A gap from dropping squares of the density: 4 electrons in 4 orbitals of Sc(CH₃)₂⁺ with its Sc–C6 bond stretched to 2.40 Å

Sc(CH₃)₂⁺, linear at the metal, with its Sc–C6 bond stretched from 2.12 to 2.40 Å. Bond lengths in Å: Sc–C2 2.12; C6–H8 1.10. We keep 4 electrons in 4 localized RHF/def2-SVP orbitals, and freeze the other 34. Filled in the mean field: 1 = σ(C6–H8), 2 = σ(Sc–C6). Empty: 3 = σ*(C2–Sc–C6), 4 = σ*(C6–H8).
H = Σ h_pq E_pq + ½ Σ (pq|rs) (E_pq E_rs − δ_qr E_ps), where E_pq = a†_p↑ a_q↑ + a†_p↓ a_q↓. It is defined by these rounded integrals, in millihartree, with h_pq = h_qp and (pq|rs) = (qp|rs) = (rs|pq). Any others are small, and are set to zero.
h11 = −2216, h22 = −1832, h33 = −969, h44 = −1368, h12 = −110, h13 = −30, h14 = −141, h23 = −238, h24 = −42, h34 = −39
(11|11) = 674, (11|22) = 390, (11|33) = 248, (11|44) = 623, (22|22) = 497, (22|33) = 324, (22|44) = 393, (33|33) = 376, (33|44) = 249, (44|44) = 630
(12|12) = 23, (13|13) = 8, (14|14) = 149, (23|23) = 64, (24|24) = 20, (34|34) = 8
(11|12) = 7, (11|13) = 7, (11|14) = −3, (11|23) = 88, (11|24) = 24, (11|34) = 4, (22|12) = 26, (22|13) = 14, (22|14) = 80, (22|23) = 73, (22|24) = 4, (22|34) = 3, (33|12) = 12, (33|13) = 9, (33|14) = 43, (33|23) = −11, (33|24) = 1, (33|34) = −1, (44|12) = 1, (44|13) = 4, (44|14) = −10, (44|23) = 94, (44|24) = 17
(12|13) = 11, (12|14) = 10, (12|23) = 4, (12|24) = 16, (12|34) = 10, (13|14) = 4, (13|23) = 2, (13|24) = 9, (13|34) = 7, (14|23) = 34, (14|24) = −10, (14|34) = −1, (23|24) = 1, (24|34) = 11

The aim is a proved window on the lowest singlet level, with a gap that comes from an operator below H whose levels can be written down. The exact low levels and their states were computed first, by diagonalization. No proof relies on them, but they were used to pose the problem, and help to choose where to start, which bounds to try or keep and when to stop. A ket such as |2ud0⟩ is the normalized, spin-adapted configuration with those occupations n1, n2, …, where u and d are single electrons that raise and lower the running spin by ½ (Condon–Shortley phases, creators in orbital order). Numbers are shown rounded, so 0.00 need not be exactly zero, and bounds are rounded outwards. Any number whose inputs aren't all shown comes from unrounded values, and a list of the lowest or largest may stop within a tie.

Setting up
E₁ ≤ E₂ ≤ … are the levels of H on the 20 singlet configurations of 4 electrons.
Measure energies from ⟨2200|H|2200⟩ = 2h11 + 2h22 + (11|11) + (22|22) + 4(11|22) − 2(12|12) = −2·2216 − 2·1832 + 674 + 497 + 4·390 − 2·23 = −5411. The mean field of |2200⟩, F_pq = h_pq + Σ_r n_r [(pq|rr) − ½(pr|rq)], has F11 = −785, F22 = −578, F33 = 103, F44 = 495, F12 = −77 and F34 = −30, with the rest at most 1 in size.
The lowest diagonal energies:
  |2200⟩ at 0
  ⟨2ud0|H|2ud0⟩ = F33 − F22 − (22|33) + 2(23|23) = 103 + 578 − 324 + 2·64 = 485 (σ(Sc–C6) → σ*(C2–Sc–C6))
  ⟨u2d0|H|u2d0⟩ = F33 − F11 − (11|33) + 2(13|13) = 103 + 785 − 248 + 2·8 = 656 (σ(C6–H8) → σ*(C2–Sc–C6))
  ⟨2u0d|H|2u0d⟩ = F44 − F22 − (22|44) + 2(24|24) = 495 + 578 − 393 + 2·20 = 720 (σ(Sc–C6) → σ*(C6–H8))
  |u20d⟩ at 955

A trial state for E₁
Let ψ be the normalized lowest state in a trial space of selected configurations, with the mean μ (an upper bound), the residual r = (H − μ)ψ and the variance σ² = |r|². Select |2200⟩. Then μ = 0.0 and σ² = 30700. Adding a configuration f, with residual r and Δ = H_ff − μ, should lower μ by the second-order gain √(Δ²/4 + r²) − Δ/2 ≈ r²/Δ. Each addition cancels its share of σ², but brings new residuals.
Candidates to add:
  |2020⟩ (σ(Sc–C6)² → σ*(C2–Sc–C6)²): r = 64, Δ = 1067, gain 3.8, share 13%
  |uudd⟩: r = 43, Δ = 1342.5, gain 1.4, share 6%
  |udud⟩: r = −43, Δ = 1163.5, gain 1.6, share 6%
  |0202⟩ (σ(C6–H8)² → σ*(C6–H8)²): r = 149, Δ = 1670, gain 13, share 72%
Add |2020⟩ and |0202⟩, the best two of these for μ. Then μ = −16.9 and σ² = 4130. If the first level is E and the second is at least β > μ, then ⟨(H − E)(H − β)⟩ ≥ 0 gives Temple's bound E ≥ μ − σ²/(β − μ), whose last term is the loss.

Dropping every square
For any occupations ν, put ρ_pp = n_p − ν_p and, for p < q, ρ_pq = E_pq + E_qp. With a and b running over these pairs, H = c + Σ u_a ρ_a + W, where W = ½ Σ (a|b) ρ_a ρ_b and u_pq = h_pq + Σ_r [ν_r (pq|rr) − ½(pr|rq)]. Any part of W with a positive definite matrix is a sum of squares and can be dropped, as in Onsager's argument.
Take ν from |2200⟩, so that u_pq = F_pq + ½ Σ_r (ν_r − 1)(pr|rq):
  u11 = −785 + ½(674 + 23 − 8 − 149) = −515
  u22 = −578 + ½(23 + 497 − 64 − 20) = −360
  u33 = 103 + ½(8 + 64 − 376 − 8) = −53
  u44 = 495 + ½(149 + 20 − 8 − 630) = 260.5
  u12 = −77 + ½(7 + 26 − 2 + 10) = −56.5
  u23 = 0 + ½(11 + 73 + 11 − 11) = 42
  u13 = 2.5, u14 = 8, u24 = −1.5, u34 = −27
There W has the mean ½ Σ (pq|pq)⟨ρ_pq²⟩ = 8 + 149 + 64 + 20 = 241, so c = −241. The matrix (a|b) is positive definite, by an exact check, so W ≥ 0. That leaves the one-electron operator 1509 + Σ u_pq E_pq. Rotating the orbitals to diagonalize u turns its diagonal into −534.0, −346.8, −49.7 and 262.9. The lowest fillings in this sector:
  2200, one singlet: 1509 − 2·534.0 − 2·346.8 = −252.6
  2110, one singlet: −252.56 + 346.8 − 49.66 = 44.6
  1210, one singlet: −252.56 + 534.0 − 49.66 = 231.8
So E₁ ≥ −253 and E₂ ≥ 44. With β = 44, E₁ ≥ −16.9 − 4130/60.9 = −85.

Keeping squares within bonds
To keep more, split the orbitals into pieces, and keep back from W some squares within single pieces. Borrow ½ε ρ_pq² for each pair across pieces, with ε the least whole number that makes the rest positive definite given Σ ρ_pp = 0. For such a pair u ρ_pq − ½ε ρ_pq² ≥ −(|u| + ε) m, where m can be n_p + n_q, 2 or 4 − n_p − n_q, and we take these for ν_p + ν_q below, at and above 2. What remains is a sum of independent pieces, whose levels add.
The pieces are (1,4) and (2,3). With nothing kept, ε = 0 and level 2 is β = −26, with the second singlet of (2,3). Each round scans a grid of multiples for each square, and a grid of changes to all of them at once. Each row is the best of one scan.
Changing these multiples of squares, with any others as they were (a negative one is borrowed):
  40ρ14²: ε = 1, β = 44
  15(ρ23 − 0.7(ρ33 − ρ22))²: ε = 0, β = 64
  −100(ρ11 + ρ44)²: ε = 0, β = −26
  15ρ14², 15(ρ23 − 0.7(ρ33 − ρ22))² and −50(ρ11 + ρ44)²: ε = 0, β = 94
Keep 15ρ14², 15(ρ23 − 0.7(ρ33 − ρ22))² and −50(ρ11 + ρ44)². Level 2 then has the second singlet of (2,3).
Changing these multiples of squares:
  25ρ14²: ε = 1, β = 107
  10(ρ23 − 0.7(ρ33 − ρ22))²: ε = 0, β = 69
  −25(ρ11 + ρ44)²: ε = 0, β = 94
Keep 25ρ14². Level 2 then has the second singlet of (2,3). Another round finds nothing worth keeping.
Keeping 25ρ14² + 15(ρ23 − 0.7(ρ33 − ρ22))² − 50(ρ11 + ρ44)², an exact check allows ε = 1. The pairs across pieces take c to −253 and the u_pp to −457.5, −302.5, −81 and 232.5. Each piece's levels, for 0, 1, 2, … electrons:
  (1,4): 715; 432, 1123; singlets 48, 790, 1432 and triplet 690; 207, 898; 265
  (2,3): 634; 325, 605; singlets 25, 312, 595 and triplet 251; −59, 222; −133
The lowest sums that can be a singlet:
  nothing excited: −253 + 48 + 25 = −180.0
  the second singlet of (2,3): −253 + 48.03 + 311.54 = 106.6
  one electron in (1,4) and three electrons in (2,3): −253 + 432.4 − 58.6 = 120.8
So E₁ ≥ −180 and E₂ ≥ 106. With β = 106, E₁ ≥ −16.94 − 4130/123 = −50.6.
Keeping the Coulomb terms was also tried, and gives β = −91 in the best try (computed), so it isn't used. Treating the lowest few configurations exactly was also tried, and gives β = 400 in the best try (computed), but the simpler bounds above are kept.

Improving the trial state for E₁
Candidates to add:
  |2002⟩: r = 0.994·20 − 0.088·23 − 0.059·8 = 17.4, Δ = 1758, gain 0.17, share 7%
  |uudd⟩ (σ(C6–H8) σ(Sc–C6) → σ*(C2–Sc–C6) σ*(C6–H8)): r = 0.994·43.3 − 0.088·59 − 0.059·59 = 34.4, Δ = 1359, gain 0.87, share 29%
  |udud⟩: r = −0.994·43 + 0.088·14 + 0.059·14 = −40.7, Δ = 1180, gain 1.4, share 40%
  |ud02⟩ (σ(C6–H8) σ(Sc–C6) → σ*(C6–H8)²): r = 0.994·14 + 0.088·102 = 23, Δ = 1550, gain 0.34, share 13%
Add |uudd⟩, |udud⟩ and |ud02⟩, the best three of these for the window. Then μ = −19.3 and σ² = 917. So E₁ ≥ −19.26 − 917/125 = −26.6. From here, aim for a window of at most 2 on E₁.
The largest |r| are 20 on |2002⟩, 16 on |0022⟩ and 9.0 on |u02d⟩. Totals above each cut:
  above 10: two configurations, gain 0.32, share 72%
  above 5: six configurations, gain 0.56, share 98%
  above 2: eight configurations, gain 0.57, share 99.5%
This step's goal is to bring the window on E₁ below 1.8. Of the cuts on |r| that were tried (10 and 5), take the highest that meets the goal. Add all above 5, which takes the trial space from six to 12 configurations. Then μ = −19.818 and σ² = 25.6. So E₁ ≥ −19.8175 − 25.6/126 = −20.021.

Result
So E₁ lies in [−20.021, −19.817], a window of 0.204. Diagonalization gives E₁ = −19.8339 and E₂ = 414 (computed).
Temple's loss with each β, for the states with σ² = 4130 and 25.6:
  no squares kept, β = 44: 68 and 0.40
  squares within bonds, β = 106: 34 and 0.20
  the exact E₂, β = 414: 9.6 and 0.059

A second case: 4 electrons in 4 orbitals of Sc(CH₃)₂⁺ with its Sc–C6 bond stretched to 3.20 Å

Sc(CH₃)₂⁺, linear at the metal, with its Sc–C6 bond stretched from 2.12 to 3.20 Å. Bond lengths in Å: Sc–C2 2.12; C6–H8 1.10. We keep 4 electrons in 4 localized RHF/def2-SVP orbitals, and freeze the other 34. Filled in the mean field: 1 = σ(C6–H8), 2 = σ(Sc–C6). Empty: 3 = σ*(C2–Sc–C6), 4 = σ*(C6–H8).
Now H has these integrals:
h11 = −2108, h22 = −1460, h33 = −1063, h44 = −1242, h12 = −77, h13 = −14, h14 = −106, h23 = −285, h24 = −38, h34 = −39
(11|11) = 693, (11|22) = 321, (11|33) = 277, (11|44) = 630, (22|22) = 359, (22|33) = 294, (22|44) = 318, (33|33) = 289, (33|44) = 276, (44|44) = 628
(12|12) = 17, (13|13) = 14, (14|14) = 151, (23|23) = 79, (24|24) = 13, (34|34) = 13
(11|12) = 6, (11|13) = −6, (11|14) = 3, (11|23) = 118, (11|24) = 24, (11|34) = 4, (22|12) = 19, (22|13) = 14, (22|14) = 57, (22|23) = 64, (22|24) = 3, (22|34) = 3, (33|12) = 11, (33|13) = 8, (33|14) = 54, (33|23) = 47, (33|24) = 1, (33|34) = −2, (44|12) = 2, (44|13) = −7, (44|14) = −11, (44|23) = 118, (44|24) = 18, (44|34) = −1
(12|13) = 14, (12|14) = 12, (12|23) = 7, (12|24) = 10, (12|34) = 11, (13|14) = 6, (13|23) = 2, (13|24) = 9, (13|34) = 11, (14|23) = 40, (14|24) = −8, (14|34) = −6, (23|24) = 3, (23|34) = −2, (24|34) = 12

The aim is a proved window on the lowest singlet level, with a gap that comes from an operator below H whose levels can be written down. Again the exact levels and states were used to pose the problem, and help to choose where to start, which bounds to try or keep and when to stop.

Setting up
E₁ ≤ E₂ ≤ … are the levels of H on the 20 singlet configurations of 4 electrons.
Measure energies from ⟨2200|H|2200⟩ = 2h11 + 2h22 + (11|11) + (22|22) + 4(11|22) − 2(12|12) = −2·2108 − 2·1460 + 693 + 359 + 4·321 − 2·17 = −4834. The mean field of |2200⟩ has F11 = −790, F22 = −476, F33 = −14, F44 = 490, F12 = −52 and F34 = −34, with the rest at most 1 in size.
The lowest diagonal energies:
  |2200⟩ at 0
  ⟨2ud0|H|2ud0⟩ = F33 − F22 − (22|33) + 2(23|23) = −14 + 476 − 294 + 2·79 = 326 (σ(Sc–C6) → σ*(C2–Sc–C6))
  ⟨u2d0|H|u2d0⟩ = F33 − F11 − (11|33) + 2(13|13) = −14 + 790 − 277 + 2·14 = 527 (σ(C6–H8) → σ*(C2–Sc–C6))
  ⟨2020|H|2020⟩ = 2F33 − 2F22 + (22|22) + (33|33) − 4(22|33) + 2(23|23) = −2·14 + 2·476 + 359 + 289 − 4·294 + 2·79 = 554 (σ(Sc–C6)² → σ*(C2–Sc–C6)²)
  |2u0d⟩ at 674

A trial state for E₁
Select |2200⟩. Then μ = 0.0 and σ² = 34900.
Candidates to add:
  |2020⟩: r = 79, Δ = 554, gain 11, share 18%
  |uudd⟩ (σ(C6–H8) σ(Sc–C6) → σ*(C2–Sc–C6) σ*(C6–H8)): r = 53.7, Δ = 1175.5, gain 2.45, share 8%
  |udud⟩: r = −49, Δ = 978.5, gain 2.4, share 7%
  |0202⟩ (σ(C6–H8)² → σ*(C6–H8)²): r = 151, Δ = 1663, gain 14, share 65%
Add |2020⟩ and |0202⟩, the best two of these for μ. Then μ = −24.3 and σ² = 5020.

Dropping every square
Take ν from |2200⟩, so that u_pq = F_pq + ½ Σ_r (ν_r − 1)(pr|rq):
  u11 = −790 + ½(693 + 17 − 14 − 151) = −517.5
  u22 = −476 + ½(17 + 359 − 79 − 13) = −334
  u33 = −14 + ½(14 + 79 − 289 − 13) = −118.5
  u44 = 490 + ½(151 + 13 − 13 − 628) = 251.5
  u12 = −36.5, u13 = 0.5, u14 = 7.5, u23 = 10.5, u24 = 0.5, u34 = −28
There W has the mean ½ Σ (pq|pq)⟨ρ_pq²⟩ = 14 + 151 + 79 + 13 = 257, so c = −257. The matrix (a|b) is positive definite, by an exact check, so W ≥ 0. That leaves the one-electron operator 1446 + Σ u_pq E_pq. Rotating the orbitals to diagonalize u turns its diagonal into −524.6, −327.5, −120.1 and 253.7. The lowest fillings in this sector:
  2200, one singlet: 1446 − 2·524.6 − 2·327.5 = −258.2
  2110, one singlet: −258.2 + 327.5 − 120.1 = −50.8
  1210, one singlet: −258.2 + 524.6 − 120.1 = 146.3
So E₁ ≥ −259 and E₂ ≥ −51. With β = −51, which isn't above μ, there's no bound yet.

Keeping squares within bonds
The pieces are (1,4) and (2,3). With nothing kept, ε = 0 and level 2 is β = −108, with the second singlet of (2,3).
Changing these multiples of squares:
  40ρ14²: ε = 1, β = −39
  20(ρ23 − 0.1(ρ33 − ρ22))²: ε = 1, β = −33
  −100(ρ11 + ρ44)²: ε = 0, β = −108
  15ρ14², 15(ρ23 − 0.1(ρ33 − ρ22))² and −50(ρ11 + ρ44)²: ε = 0, β = −18
Keep 15ρ14², 15(ρ23 − 0.1(ρ33 − ρ22))² and −50(ρ11 + ρ44)². Level 2 then has the second singlet of (2,3).
Changing these multiples of squares:
  30ρ14²: ε = 1, β = 4
  20(ρ23 − 0.1(ρ33 − ρ22))²: ε = 1, β = −4
  −100(ρ11 + ρ44)²: ε = 0, β = −18
  20ρ14², 20(ρ23 − 0.1(ρ33 − ρ22))² and −75(ρ11 + ρ44)²: ε = 1, β = 6
Keep 20ρ14², 20(ρ23 − 0.1(ρ33 − ρ22))² and −75(ρ11 + ρ44)². Level 2 then has the second singlet of (2,3).
Changing these multiples of squares:
  25ρ14²: ε = 1, β = 15
  15(ρ23 − 0.1(ρ33 − ρ22))²: ε = 0, β = −8
  −50(ρ11 + ρ44)²: ε = 1, β = 6
Keep 25ρ14². Level 2 then has the second singlet of (2,3). Another round finds nothing worth keeping.
Keeping 25ρ14² + 20(ρ23 − 0.1(ρ33 − ρ22))² − 75(ρ11 + ρ44)², an exact check allows ε = 1. The pairs across pieces take c to −263 and the u_pp to −480, −296.5, −147.5 and 222.5. Each piece's levels, for 0, 1, 2, … electrons:
  (1,4): 660; 430, 1133; singlets 48, 802, 1457 and triplet 702.5; 172, 875; 145
  (2,3): 594; 317, 467; singlets 34, 230, 346 and triplet 150; −127, 23; −294
The lowest sums that can be a singlet:
  nothing excited: −263 + 48.1 + 34.3 = −180.6
  the second singlet of (2,3): −263 + 48.1 + 230.2 = 15.3
  one electron in (1,4) and three electrons in (2,3): −263 + 429.9 − 127.3 = 39.6
So E₁ ≥ −181 and E₂ ≥ 15. With β = 15, E₁ ≥ −24.3 − 5020/39.3 = −153.
Keeping the Coulomb terms was also tried, and gives β = −140 in the best try (computed), so it isn't used. Treating the lowest few configurations exactly was also tried, and gives β = 278 in the best try (computed), but the simpler bounds above are kept.

Improving the trial state for E₁
Candidates to add:
  |uudd⟩: r = 0.987·53.7 − 0.135·69.3 − 0.088·69.3 = 37.5, Δ = 1200, gain 1.2, share 28%
  |udud⟩: r = −0.987·49 + 0.135·18 + 0.088·18 = −44.3, Δ = 1003, gain 2.0, share 39%
  |ud02⟩: r = 0.987·11 + 0.088·65 = 17, Δ = 1504, gain 0.19, share 6%
  |0022⟩ (σ(C6–H8)² σ(Sc–C6)² → σ*(C2–Sc–C6)² σ*(C6–H8)²): r = −0.135·151 − 0.088·79 = −27.3, Δ = 2243, gain 0.33, share 15%
Add |uudd⟩, |udud⟩ and |0022⟩, the best three of these for the window. Then μ = −27.4 and σ² = 748. So E₁ ≥ −27.4 − 748/42.4 = −45.1. From here, aim for a window of at most 10 on E₁.
The largest |r| are 15 on |ud02⟩, 12 on |0220⟩ and 11 on |2002⟩. Add all above 10, which takes the trial space from six to 10 configurations. Then μ = −27.8 and σ² = 188. So E₁ ≥ −27.83 − 188/42.8 = −32.3.

Result
So E₁ lies in [−32.3, −27.8], a window of 4.5. Diagonalization gives E₁ = −28.05 and E₂ = 288 (computed).
Temple's loss with each β, for the states with σ² = 5020 and 187.6:
  no squares kept, β = −51: no bound
  squares within bonds, β = 15: 130 and 4.4
  the exact E₂, β = 288: 16 and 0.59